Free energy of the Ising antiferromagnet on the hyperhoneycomb lattice with two types of bond

The infinite hyperhoneycomb lattice has sites A, B, C and D in each cell (x,y,z). With a bare letter meaning cell 0, the bonds of type 1 are the translates of A–B, A–B(0,−1,0), A–D(0,0,−1), C–D and C–D(−1,0,0); those of type 2 are the translates of B–C. Each site has a spin + or −, and δᵢⱼ is 1 for equal spins and 0 otherwise. The Boltzmann weight has a factor (2/3)^δᵢⱼ for each bond of type 1 and (1/8)^δᵢⱼ for each bond of type 2. Up to a shift of the energy's zero, that is H = −ΣJσᵢσⱼ with βJ₁ = −0.203 and βJ₂ = −1.040. Z sums these weights on a box of N sites with free boundaries. Bound p = lim (ln Z)/N, which is −βf per site.

Bounds are rounded outwards (lower ones down, upper ones up), and the gaps between them come from the printed numbers.

Give the states +, − independent probabilities (2/3, 1/3) on A; (1/6, 5/6) on B; (5/6, 1/6) on C; (1/3, 2/3) on D. By Gibbs–Bogoliubov, p is at least any state's entropy plus its mean log weight, here 0.5435 + (1/2) ln(2/3) + (5/72) ln(1/8), so p ≥ 0.1963.

Order the sites by z, then y, then x, then letter, and write the weight as a product of one factor W per site, which depends on that site and on a few earlier ones, its shield. Summing over the last site turns its W into a number R(shield), and so on backwards, so each site multiplies Z by between min R and max R. Moving a positive factor from some sites in one W to their translates in another leaves p unchanged, and can make R more even. Each site is numbered 0, and its shield 1, 2, … is the first k of its list, but always includes those before the semicolon, with which it interacts.
A: B(0,−1,0), D(0,0,−1); D(−1,0,0), D(0,1,−1), D(0,2,−1), D(1,1,−1), B(1,−1,0), D(1,0,−1), D(0,−1,0), D(0,3,−1)
B: A; D(−1,0,0), D(0,1,−1), D(0,2,−1), D(1,1,−1), B(1,−1,0), D(1,0,−1), D(0,−1,0), D(0,3,−1), D(1,2,−1)
C: B, D(−1,0,0); D(1,1,−1), B(1,−1,0), D(1,0,−1), D(0,−1,0), D(2,1,−1), D(1,2,−1), B(2,−1,0), D(2,0,−1)
D: C; D(1,1,−1), B(1,−1,0), D(1,0,−1), D(0,−1,0), D(2,1,−1), D(1,2,−1), B(2,−1,0), D(2,0,−1), D(1,−1,0)
Shield states are listed up to reversing all spins.

With nothing moved, only the sites that interact with site 0 matter.
A: W = (2/3)^(δ₀₁ + δ₀₂), so R(++) = 4/9 + 1 = 13/9, R(+−) = 2×2/3 = 4/3.
B: W = (2/3)^δ₀₁, and R = 2/3 + 1 = 5/3 always.
C: W = (2/3)^δ₀₂ · (1/8)^δ₀₁, so R(++) = 1/12 + 1 = 13/12, R(+−) = 1/8 + 2/3 = 19/24.
D: W = (2/3)^δ₀₁, and R = 2/3 + 1 = 5/3 always.
Hence 4/3 × 5/3 × 19/24 × 5/3 ≤ e^(4p) ≤ 13/9 × 5/3 × 13/12 × 5/3, and 0.268 ≤ p ≤ 0.368.

At k = 2, move factors from 1,2 of C to 0,2 of B.
A: W = (2/3)^(δ₀₁ + δ₀₂), so R(++) = 4/9 + 1 = 13/9, R(+−) = 2×2/3 = 4/3.
B: W = (2/3)^δ₀₁ · (11/8)^δ₀₂, so R(++) = 11/12 + 1 = 23/12, R(+−) = 2/3 + 11/8 = 49/24.
C: W = (2/3)^δ₀₂ · (1/8)^δ₀₁ · (8/11)^δ₁₂, so R(++) = 2/33 + 8/11 = 26/33, R(+−) = 1/8 + 2/3 = 19/24.
D: W = (2/3)^δ₀₁, and R = 2/3 + 1 = 5/3 always.
Hence 4/3 × 23/12 × 26/33 × 5/3 ≤ e^(4p) ≤ 13/9 × 49/24 × 19/24 × 5/3, and 0.302 ≤ p ≤ 0.340.

At k = 3, move factors from 1,2 of A to 0,3 of B; 1,3 of A to 3,0 of D; 1,2 of B to 0,3 of A; 2,3 of B to 0,2 of D and 1,2 of C to 0,2 of B.
A: W = (2/3)^(δ₀₁ + δ₀₂) · (12/13)^δ₁₂ · (78/79)^δ₁₃ · (31/33)^δ₀₃, so R(+++) = 0.3805 + 0.9114 = 1.2919, R(++−) = 0.4103 + 0.8671 = 1.2774, R(+−+) = 0.61834 + 0.65823 ≈ 1.2766, R(+−−) = 0.66667 + 0.62626 ≈ 1.2929.
B: W = (2/3)^δ₀₁ · (13/12)^δ₀₃ · (33/31)^δ₁₂ · (78/79)^δ₂₃ · (26/19)^δ₀₂, so R(+++) = 1.03875 + 1.05104 ≈ 2.0898, R(++−) = 0.97114 + 1.15323 ≈ 2.1244, R(+−+) = 0.7222 + 1.3684 = 2.0906, R(+−−) = 0.6582 + 1.4637 = 2.1219.
C: W = (2/3)^δ₀₂ · (1/8)^δ₀₁ · (19/26)^δ₁₂, and R = 19/312 + 19/26 = 19/24 always.
D: W = (2/3)^δ₀₁ · (79/78)^(δ₀₂ + δ₀₃), so R(+++) = 0.6839 + 1 = 1.6839, R(++−) = R(+−+) = 0.6752 + 1.0128 = 1.6880, R(+−−) = 0.6667 + 1.0258 = 1.6925.
Hence, rounding outwards, 1.2765 × 2.0897 × 19/24 × 1.6838 ≤ e^(4p) ≤ 1.2930 × 2.1244 × 19/24 × 1.6925, and 0.3171 ≤ p ≤ 0.3258.

At k = 4, move factors from 1,2 of A to 0,3 of B; 1,3 of A to 3,0 of D; 2,3 of A to 4,0 of D; 1,2 of B to 0,3 of A; 1,3 of B to 0,4 of A; 2,3 of B to 0,2 of D and 1,2 of C to 0,2 of B.
A: W = (2/3)^(δ₀₁ + δ₀₂) · (25/27)^δ₁₂ · (83/84)^(δ₁₃ + δ₂₃) · (31/33)^δ₀₃ · (65/66)^δ₀₄, so R(++++) = 0.3717 + 0.9040 = 1.2757, R(+++−) = 0.3774 + 0.8903 = 1.2677, R(++−+) = 0.4053 + 0.8698 = 1.2751, R(++−−) = 0.41152 + 0.85663 ≈ 1.2682, R(+−++) = R(+−−−) = 0.60943 + 0.65873 ≈ 1.2682, R(+−+−) = R(+−−+) = 0.61881 + 0.64875 ≈ 1.2676.
B: W = (2/3)^δ₀₁ · (27/25)^δ₀₃ · (33/31)^δ₁₂ · (66/65)^δ₁₃ · (84/85)^δ₂₃ · (26/19)^δ₀₂, so R(++++) = R(+++−) = 1.0524 + 1.0682 = 2.1206, R(++−+) = R(++−−) = 0.9711 + 1.1497 = 2.1208, R(+−++) = R(+−+−) = 0.7311 + 1.3895 = 2.1206, R(+−−+) = R(+−−−) = 0.6588 + 1.4605 = 2.1193.
C: W = (2/3)^δ₀₂ · (1/8)^δ₀₁ · (19/26)^δ₁₂, and R = 19/312 + 19/26 = 19/24 always.
D: W = (2/3)^δ₀₁ · (84/83)^(δ₀₃ + δ₀₄) · (85/84)^δ₀₂, so R(++++) = 0.6910 + 1 = 1.6910, R(+++−) = R(++−+) = 0.68273 + 1.01205 ≈ 1.6948, R(++−−) = 0.6746 + 1.0242 = 1.6988, R(+−++) = 0.6828 + 1.0119 = 1.6947, R(+−+−) = R(+−−+) = 0.6747 + 1.0241 = 1.6988, R(+−−−) = 0.6667 + 1.0364 = 1.7031.
Hence, rounding outwards, 1.2675 × 2.1193 × 19/24 × 1.6909 ≤ e^(4p) ≤ 1.2758 × 2.1209 × 19/24 × 1.7032, and 0.3199 ≤ p ≤ 0.3236.

Next, arbitrary moved factors are optimized for each side separately, the lower one by a local search. The upper bound is then the Markov entropy decomposition, which replaces the entropy per site by that of a site given its shield. Gaps are relative to Δ = p − 0.1798, the gain over uniformly random states, which is 0.142 at the midpoint of the best bounds.
k | shield states | p ≥ | p ≤ | gap/Δ | time
1 | 6 | 0.281 | 0.368 | 61% | 0.1 s
2 | 8 | 0.304 | 0.339 | 25% | 0.2 s
3 | 16 | 0.3183 | 0.3252 | 4.9% | 0.2 s
4 | 32 | 0.3207 | 0.3224 | 1.2% | 0.2 s
6 | 128 | 0.32107 | 0.32177 | 0.49% | 0.2 s
8 | 512 | 0.32130 | 0.32153 | 0.16% | 0.9 s
10 | 2,048 | 0.321360 | 0.321455 | 0.067% | 11 s

The Bethe approximation, 0.321404, is not excluded by the bounds. At k = 8, the upper bound is 0.368 with nothing moved, no better with one-site factors and 0.32153 with pairs, as with all factors.

The local distribution that attains the k = 10 upper bound has, uncertified, ⟨δᵢⱼ⟩ = 0.399 on type 1 and ⟨δᵢⱼ⟩ = 0.111 on type 2, against 0.400 and 0.278 in the product state. With the weight (1/8)^(δᵢⱼ) changed to w^(δᵢⱼ), the bounds on p are these.
w | product state ≥ | k = 8 ≥ | k = 8 ≤
1/15 | 0.168 | 0.30797 | 0.30823
1/10 | 0.184 | 0.31567 | 0.31591
1/8 | 0.196 | 0.32130 | 0.32153
1/6 | 0.219 | 0.33040 | 0.33061
1/5 | 0.238 | 0.33745 | 0.33764
1/3 | 0.302 | 0.36381 | 0.36396